Thermal correlation of the spin-½ XXZ model on the triangular tube at T = 6

The infinite triangular tube has sites A, B and C in each cell (x). With a bare letter meaning cell 0, the bonds of type 1 are the translates of A–A(1), B–B(1) and C–C(1); those of type 2 are the translates of A–B, A–C and B–C. Each site has Pauli matrices X, Y, Z, and H is the sum of XᵢXⱼ + YᵢYⱼ + 2 ZᵢZⱼ over bonds of type 1 and (1/4) XᵢXⱼ + (1/4) YᵢYⱼ + (1/2) ZᵢZⱼ over bonds of type 2. Bound ⟨Z₁Z₂⟩, where spin 1 is on A and spin 2 is on A(1), in any equilibrium state at temperature T = 6 that has all of H's symmetries.

Bounds are rounded outwards (lower ones down, upper ones up), unless marked "about". Gaps come from the printed numbers.

In equilibrium no local operator a can lower the free energy, which gives the energy–entropy balance ⟨a†[H,a]⟩/T ≥ ⟨a†a⟩ ln(⟨a†a⟩/⟨aa†⟩). The right side is convex, and so at least its tangent (1 + t)⟨a†a⟩ − c⟨aa†⟩ whenever c ≥ eᵗ.

Number the nearby sites 3 = A(−1), 4 = B, 5 = C, 6 = A(2), 7 = B(1), 8 = C(1). Then [H, X₁] = −2iZ₁Y₂ − 2iZ₁Y₃ + 4iY₁Z₂ + 4iY₁Z₃ − (1/2)iZ₁Y₄ + iY₁Z₄ − (1/2)iZ₁Y₅ + iY₁Z₅ and [H, Z₁] = −2iY₁X₂ − 2iY₁X₃ + 2iX₁Y₂ + 2iX₁Y₃ − (1/2)iY₁X₄ + (1/2)iX₁Y₄ − (1/2)iY₁X₅ + (1/2)iX₁Y₅, and so on. Symmetry, with complex conjugation, reduces the averages needed below to m₁ = ⟨Z₁Z₂⟩, m₂ = ⟨X₁X₂⟩, m₃ = ⟨X₁X₄⟩, m₄ = ⟨Z₁Z₄⟩, m₅ = ⟨Z₂Z₃⟩, m₆ = ⟨Z₂Z₄⟩, m₇ = ⟨X₂X₃⟩ and m₈ = ⟨X₂X₄⟩. Each inequality is scaled to whole numbers.

For a lower bound:
a = X₂ + iZ₁Y₂ has ⟨a†a⟩ = 2 − 2m₁, ⟨aa†⟩ = 2 + 2m₁ and ⟨a†[H,a]⟩ = 8 − 16m₁ − 16m₂ − 4m₃ − 4m₄ + 8m₅ + 4m₆, and with t = 2, c = 15/2 gives 31 + 55m₁ − 8m₂ − 2m₃ − 2m₄ + 4m₅ + 2m₆ ≥ 0.
a = X₂ − X₁ − iY₁Z₂ + iZ₁Y₂ has ⟨a†a⟩ = 4 − 4m₁ − 8m₂, ⟨aa†⟩ = 4 + 4m₁ and ⟨a†[H,a]⟩ = 24 − 40m₁ − 64m₂ − 8m₃ − 8m₄ + 16m₅ + 8m₆ + 16m₇ + 8m₈, and with t = 2, c = 15/2 gives 33 + 53m₁ + 20m₂ − 2m₃ − 2m₄ + 4m₅ + 2m₆ + 4m₇ + 2m₈ ≥ 0.
The positive operator (1 − X₂X₃)(1 − Y₂Y₃) gives 1 − m₅ − 2m₇ ≥ 0.
Added with weights 5, 2, 4, these make 225 + 381m₁ − 14m₃ − 14m₄ + 24m₅ + 14m₆ + 4m₈ ≥ 0. As no m exceeds 1 in size, m₁ ≥ −295/381, about −0.774.

For an upper bound:
a = X₁X₂ + Y₁Y₂ has ⟨a†a⟩ = 2 − 2m₁, ⟨aa†⟩ = 2 − 2m₁ and ⟨a†[H,a]⟩ = −16m₁ − 8m₂ − 4m₃ − 8m₄ + 16m₅ + 8m₆, and with t = 0, c = 1 gives −4m₁ − 2m₂ − m₃ − 2m₄ + 4m₅ + 2m₆ ≥ 0.
a = X₂ − X₁ + iY₁Z₂ − iZ₁Y₂ has ⟨a†a⟩ = 4 + 4m₁, ⟨aa†⟩ = 4 − 4m₁ − 8m₂ and ⟨a†[H,a]⟩ = −24 − 40m₁ − 16m₂ − 8m₃ − 8m₄ − 16m₅ − 8m₆, and with t = 0, c = 1 gives −3 − 11m₁ − 8m₂ − m₃ − m₄ − 2m₅ − m₆ ≥ 0.
a = X₂ + X₁ − iY₁Z₂ − iZ₁Y₂ has ⟨a†a⟩ = 4 + 4m₁, ⟨aa†⟩ = 4 − 4m₁ + 8m₂ and ⟨a†[H,a]⟩ = −8 − 24m₁ − 16m₂ − 8m₃ − 8m₄ − 16m₅ − 8m₆, and with t = 1/2, c = 5/3 gives −1 − 25m₁ + 16m₂ − 2m₃ − 2m₄ − 4m₅ − 2m₆ ≥ 0.
Added with weights 7, 6, 4, these make −22 − 194m₁ + 2m₂ − 21m₃ − 28m₄ ≥ 0. As no m exceeds 1 in size, m₁ ≤ 29/194, about 0.149.

Imposing this for every a on k connected sites, at 12 equally spaced t up to ±1.375, with stationarity and positive density matrices on k + 1 sites, is a semidefinite program. Gaps are relative to the size of a 14-site cluster's uncertified −0.33.
k | shapes of k sites | unknown averages | m₁ ≥ | m₁ ≤ | gap | time
1 | 1 | 4 | −1.000 | 0.505 | 456% | 0.1 s
2 | 2 | 8 | −0.684 | −0.064 | 188% | 0.2 s
3 | 3 | 74 | −0.548 | −0.169 | 115% | 3 s

At k = 3, the range is [−1.000, 1.000] without the balance inequalities, [−0.925, −0.150] with only the negative t, [−0.548, −0.151] with only the positive t, and [−0.605, −0.168] with four t up to ±1.125. Leaving out stationarity changes neither end by as much as 0.001. At other temperatures, with the t spaced to suit, it is [−0.097, −0.074] at T = 24, [−0.229, −0.126] at T = 12, [−0.871, −0.162] at T = 3 and [−0.924, −0.182] at T = 3/2.